Sharing the kinetic energy among the terms of the potential −1/r − 2/√r + 0.5√r + r²

In the continuum in three dimensions, H = −∇² + V(r) (ħ = 1, mass ½), with V(r) = −1/r − 2/√r + 0.5√r + r². Bound the lowest level E for ℓ = 1, ℓ = 3 and ℓ = 5 by splitting H into four one-term problems. Errors, in brackets, are relative to the kinetic energy.

Bounds are rounded outwards (lower ones down, upper ones up), and the scaled levels ε are rounded down. Errors come from the printed numbers.

Give each term a share x of T = −∇². The lowest level of a sum is at least the sum of the lowest levels, which by scaling are ε/x for −1/r, 2^(4/3) ε/x^(1/3) for −2/√r, 0.5^(4/5) x^(1/5) ε for 0.5√r and √x ε for r². Each ε is the level for coefficients of unit size. It depends on λ, where the centrifugal term is (λ² − ¼)/r². For −1/r, ε = −1/(1 + 2λ)². For r², ε = 2 + 2λ. Validated node counts bound ε from below in the other cases. The best shares make ⟨T⟩ equal in the pieces' own ground states. Next, λ²/r² can have its own shares y, so that a piece's kinetic part is proportional to x(−d²/dr² − 1/(4r²)) + yλ²/r², and its own λ is λ√(y/x). The best y make the pieces agree on ⟨1/r²⟩ too. Moments are uncertified, as is a piece's slack, which is its energy in the true state minus its lowest level. Errors are measured from the middle of the true level's interval.

For ℓ = 1, λ = 1.5, and the true level has 3.03637 < E < 3.03638, ⟨T⟩ ≈ 3.07 and ⟨1/r²⟩ ≈ 0.864. With ε = −0.0625, −0.286611, 2.30049 and 5, equal shares give −0.250 − 1.146 + 1.001 + 2.500, or E ≥ 2.10 (31%), and ⟨T⟩ ≈ 1.00, 1.53, 0.801 and 5.00. Shares 0.143, 0.148, 0.0466 and 0.6624 give −0.4371 − 1.3654 + 0.7156 + 4.0694, or E ≥ 2.982 (1.8%), with ⟨T⟩ ≈ 3.06, 3.08, 3.07 and 3.07, and ⟨1/r²⟩ ≈ 1.02, 0.967, 0.889 and 0.819. With both kinds of share:
term | x | y | own λ | ε | level | ⟨1/r²⟩ | share of slack
−1/r | 0.062 | 0.183 | 2.5770 | −0.0264043 | −0.42588 | 0.866 | 41%
−2/√r | 0.093 | 0.179 | 2.0810 | −0.243871 | −1.35635 | 0.865 | 36%
0.5√r | 0.043 | 0.0488 | 1.5980 | 2.33913 | 0.71602 | 0.868 | 3%
r² | 0.802 | 0.5892 | 1.2857 | 4.57137 | 4.09387 | 0.869 | 20%
This sums to E ≥ 3.0276 (0.29%), so y removes 84% of the error. The radial function r exp(−½(r/b)²) has ⟨H⟩ ≈ 2.5/b² − 0.752253/b − 1.70461/√b + 0.604946√b + 2.5b². At b = 0.905 that is 3.0524 − 0.8312 − 1.7918 + 0.5755 + 2.0476, so E ≤ 3.053 (0.54%). The radial function r exp(−½(r/b)^1.8) has ⟨H⟩ ≈ 1.974843/b² − 0.677771/b − 1.61559/√b + 0.640018√b + 3.17666b². At b = 0.803 that is 3.06268 − 0.84405 − 1.80291 + 0.57352 + 2.04834, so E ≤ 3.0376 (0.040%).

For ℓ = 3, λ = 3.5, and the true level has 7.7340363 < E < 7.7340364, ⟨T⟩ ≈ 4.92 and ⟨1/r²⟩ ≈ 0.317. With ε = −0.015625, −0.184006, 2.95445 and 9, equal shares give −0.063 − 0.736 + 1.286 + 4.500, or E ≥ 4.98 (56%), and ⟨T⟩ ≈ 0.250, 0.981, 1.03 and 9.00. Shares 0.0563, 0.0745, 0.0353 and 0.8339 give −0.2775 − 1.1019 + 0.8694 + 8.2186, or E ≥ 7.708 (0.53%), with ⟨T⟩ ≈ 4.93, 4.93, 4.93 and 4.93, and ⟨1/r²⟩ ≈ 0.352, 0.342, 0.327 and 0.313. With both kinds of share:
term | x | y | own λ | ε | level | ⟨1/r²⟩
−1/r | 0.018 | 0.065 | 6.6510 | −0.00488882 | −0.27160 | 0.317
−2/√r | 0.036 | 0.0844 | 5.3591 | −0.143522 | −1.09528 | 0.317
0.5√r | 0.027 | 0.0376 | 4.1303 | 3.12069 | 0.87036 | 0.317
r² | 0.919 | 0.813 | 3.2920 | 8.58393 | 8.22894 | 0.317
This sums to E ≥ 7.7324 (0.033%), so y removes 94% of the error. The radial function r³ exp(−½(r/b)^1.9) has ⟨H⟩ ≈ 3.91895925/b² − 0.4832848/b − 1.3783644/√b + 0.73740605√b + 5.169914b². At b = 0.892 that is 4.9253947 − 0.5417991 − 1.4594245 + 0.6964487 + 4.1135145, so E ≤ 7.734135 (0.0020%).

For ℓ = 5, λ = 5.5, and the true level has 12.064075 < E < 12.064076, ⟨T⟩ ≈ 6.88 and ⟨1/r²⟩ ≈ 0.193. With ε = −1/144, −0.141309, 3.44244 and 13, equal shares give −0.028 − 0.565 + 1.498 + 6.500, or E ≥ 7.40 (68%), and ⟨T⟩ ≈ 0.111, 0.754, 1.20 and 13.0. Shares 0.0318, 0.0476, 0.0281 and 0.8925 give −0.2184 − 0.9825 + 0.9678 + 12.2814, or E ≥ 12.048 (0.23%), with ⟨T⟩ ≈ 6.87, 6.88, 6.89 and 6.88, and ⟨1/r²⟩ ≈ 0.208, 0.205, 0.199 and 0.192. With both kinds of share:
term | x | y | own λ | ε | level | ⟨1/r²⟩
−1/r | 0.0094 | 0.0351 | 10.628 | −0.00201886 | −0.214772 | 0.193
−2/√r | 0.021 | 0.052 | 8.6548 | −0.107082 | −0.978025 | 0.194
0.5√r | 0.02 | 0.0296 | 6.6910 | 3.68951 | 0.969060 | 0.193
r² | 0.9496 | 0.8833 | 5.3045 | 12.609 | 12.287145 | 0.193
This sums to E ≥ 12.06340 (0.0098%), so y removes 96% of the error. The radial function r⁵ exp(−½(r/b)^1.9) has ⟨H⟩ ≈ 5.56073043/b² − 0.3866101/b − 1.23651/√b + 0.817591√b + 7.600785b². At b = 0.899 that is 6.880381 − 0.430045 − 1.304121 + 0.775204 + 6.142962, so E ≤ 12.06439 (0.0046%).